Frustrating spins 1/2 on a strip of 3 edge-sharing triangles

All 5 sites have spin s = 1/2. H = Σ J Sᵢ·Sⱼ over 7 bonds:
J = 1 on 1–2, 1–3, 3–5, 4–5
J = x on 2–3, 2–4, 3–4
As x rises from 0, bound the first point x* at which the ground state's total spin changes.

Bounds are rounded outwards (lower ones down, upper ones up), and the intercepts and slopes of the states' lines are rounded up.

Write H = A + xB. For x ≤ 0, Lieb–Mattis applies to the sublattices {1,5} and {2,3,4}, of spins 2×1/2 = 1 and 3×1/2 = 3/2, so S = 1/2. Let E be the lowest energy with S = 1/2, and F that of the other 2 sectors. Certified diagonalization (<0.1 s) gives, at x = 0:
S | multiplets | energy ≥ | slope ⟨B⟩ ≤
1/2 | 5 | −1.928 | 0.579
3/2 | 4 | −0.810 | 0.560
5/2 | 1 | 0.999 | 0.751

Split B into solvable pieces, with S(…) summing spins:
  0.5 S(2,3,4)² ≥ 0.5×(1/2)×(3/2) = 0.375
Subtract the squares' s(s+1) terms, 1.5×0.75 = 1.125. So B ≥ 0.375 − 1.125 = −0.75. By Weyl, F ≥ −0.81 − 0.75x while E's state at x = 0 gives E ≤ −1.927 + 0.579x, so x* ≥ 1.117/1.329 ≥ 0.840.

E and F are concave, so they lie above their chords and below their states' lines ⟨A⟩ + x⟨B⟩. The spin holds while one of E's lines is under F's chords, and has changed once one of F's lines is under E's chords.
x = 2: E ≥ −2.708 with line −1.207 − 0.749x, and F ≥ −1.396 (S = 3/2) with line 0.023 − 0.709x.
  [0, 2] is safe: at worst, where two of E's lines meet at 0.72/1.328, −1.613 < −0.969.

So S = 1/2 for every x up to 2, and x* is larger, if it exists. Classical spins start to cant near 0.167. Further diagonalization finds a ground state with S = 1/2 at x = 3, 5 and 10.